Ground-state phase diagram of the hard-core lattice gas on the Shastry–Sutherland lattice

The infinite Shastry–Sutherland lattice has sites (1,−2), (−2,−1), (2,1), (−1,2), repeated with periods (6,0) and (0,6), with metric R² = x² + y². Each site has an occupation n = 0 or 1, and H = Σ V nᵢnⱼ − Σ μ nᵢ, counting each pair once, with couplings labelled by symmetry class. No two particles may form a pair of class 1, 2, 3 or 4.

class | R² | example | pairs per site
1 | 8 | (4,−1) to (2,1) | 1/2
2 | 10 | (2,1) to (−1,2) | 2
3 | 20 | (−2,−1) to (2,1) | 1
4 | 32 | (1,−2) to (5,2) | 1/2
5 | 34 | (1,−2) to (−4,1) | 2
7 | 58 | (−5,−2) to (2,1) | 2

Bound the ground-state energy per site, E₀, for all real V₅, V₇ and μ.

With spatial averages θ = ⟨n⟩ and P = ⟨nᵢnⱼ⟩, the energy per site is E = −μθ + 2V₅P₅ + 2V₇P₇. An inequality that holds in every state of a small cluster can be averaged over all the cluster's symmetry images. That makes it a linear constraint on these moments in any configuration, periodic or not. Below, a, b, c, … are the values on a cluster's sites, in order, and brackets give the classes of their pairs.

On the triangle a (4,−1), b (−1,2), c (1,4) [bc excluded; ab, ac in class 5], the integer N = b+c−a has ⟨N⟩ = θ and ⟨N²⟩ = 3θ − 4P₅, so N(N−1) ≥ 0 gives L₁ = θ − 2P₅ ≥ 0.
On the triangle a (1,−2), b (5,2), c (−2,5) [ab excluded; ac, bc in 7], (a+b−c)(a+b−c−1) ≥ 0 gives L₂ = θ − 2P₇ ≥ 0.
On a (−1,−4), b (4,−1), c (2,1), d (5,2) [bc, bd, cd excluded; ab, ac in 5; ad in a further class 9′, with R² = 72], N = b+c+d−a has ⟨N⟩ = 2θ and ⟨N²⟩ = 4θ − 4P₅ − 2P₉′, so N(N−1) ≥ 0 gives θ − 2P₅ − P₉′ ≥ 0. On a (1,−2), b (4,−1), c (2,1), d (5,2), e (−2,5) [ab, ac, ad, bc, bd, cd, ce excluded; ae, de in 7; be in 9′], N = a+b+c+d+e has ⟨N⟩ = 5θ and ⟨N²⟩ = 5θ + 4P₇ + 2P₉′, so (N−1)(N−2) ≥ 0 gives 1 − 5θ + 2P₇ + P₉′ ≥ 0. Adding these two cancels P₉′ and leaves L₃ = 1 − 4θ − 2P₅ + 2P₇ ≥ 0.
On a (1,−2), b (4,−1), c (5,2), d (−2,5) [ab, ac, bc excluded; ad, cd in 7; bd in 9′], N = a+b+c−d has ⟨N⟩ = 2θ and ⟨N²⟩ = 4θ − 4P₇ − 2P₉′, so N(N−1) ≥ 0 gives θ − 2P₇ − P₉′ ≥ 0. On a (4,−1), b (2,1), c (−1,2), d (1,4), e (−2,5) [ab, bc, bd, be, cd, ce, de excluded; ac, ad in 5; ae in 9′], N = a+b+c+d+e has ⟨N⟩ = 5θ and ⟨N²⟩ = 5θ + 4P₅ + 2P₉′, so (N−1)(N−2) ≥ 0 gives 1 − 5θ + 2P₅ + P₉′ ≥ 0. Adding these two cancels P₉′ and leaves L₄ = 1 − 4θ + 2P₅ − 2P₇ ≥ 0.

These, with the obvious P₅ ≥ 0 and P₇ ≥ 0, enclose a polytope with 5 vertices. As E is linear, its least value at a vertex bounds E₀ from below.

vertex | k with Lₖ = 0 | θ | P₅ | P₇ | E
I | 3, 4 | 1/4 | 0 | 0 | −μ/4
II | 1, 2 | 0 | 0 | 0 | 0
III | 1, 2, 3, 4 | 1/4 | 1/8 | 1/8 | (V₅ + V₇ − μ)/4
IV | 1, 3 | 1/5 | 1/10 | 0 | (V₅ − μ)/5
V | 2, 4 | 1/5 | 0 | 1/10 | (V₇ − μ)/5

Periodic structures realize these:
I: particles only where x + y ≡ 1 mod 3 (4-site cell).
II: the empty lattice.
III: particles only where y ≡ 1, 8 mod 12 (8-site cell).
IV: particles only where y ≡ 0 mod 5 (20-site cell).
V: particles only where y ≡ 1, 8 mod 15 (20-site cell).

As all 5 are realized, the bound is always exact. A realized vertex is a ground state wherever no adjacent vertex (in brackets) is lower:
I: μ ≥ 0 (II), V₅ + V₇ ≥ 0 (III), 4V₅ + μ ≥ 0 (IV), 4V₇ + μ ≥ 0 (V).
II: μ ≤ 0 (I), V₅ + V₇ ≥ μ (III), V₅ ≥ μ (IV), V₇ ≥ μ (V).
III: V₅ + V₇ ≤ 0 (I), μ ≥ V₅ + V₇ (II), μ ≥ V₅ + 5V₇ (IV), μ ≥ 5V₅ + V₇ (V).
IV: 4V₅ + μ ≤ 0 (I), μ ≥ V₅ (II), V₅ + 5V₇ ≥ μ (III).
V: 4V₇ + μ ≤ 0 (I), μ ≥ V₇ (II), 5V₅ + V₇ ≥ μ (III).

The last table starts from the box in which each moment has its own range, and admits the Lₖ by cluster size. It counts the region's vertices and those that a structure realizes. The searches whose results were kept took 0.1 s, with candidate clusters and inequalities already listed.

inequalities | vertices | realized | relative volume
none | 8 | 1 | 960
up to 3 sites | 5 | 1 | 80.0
up to 5 sites | 5 | 5 | 1.00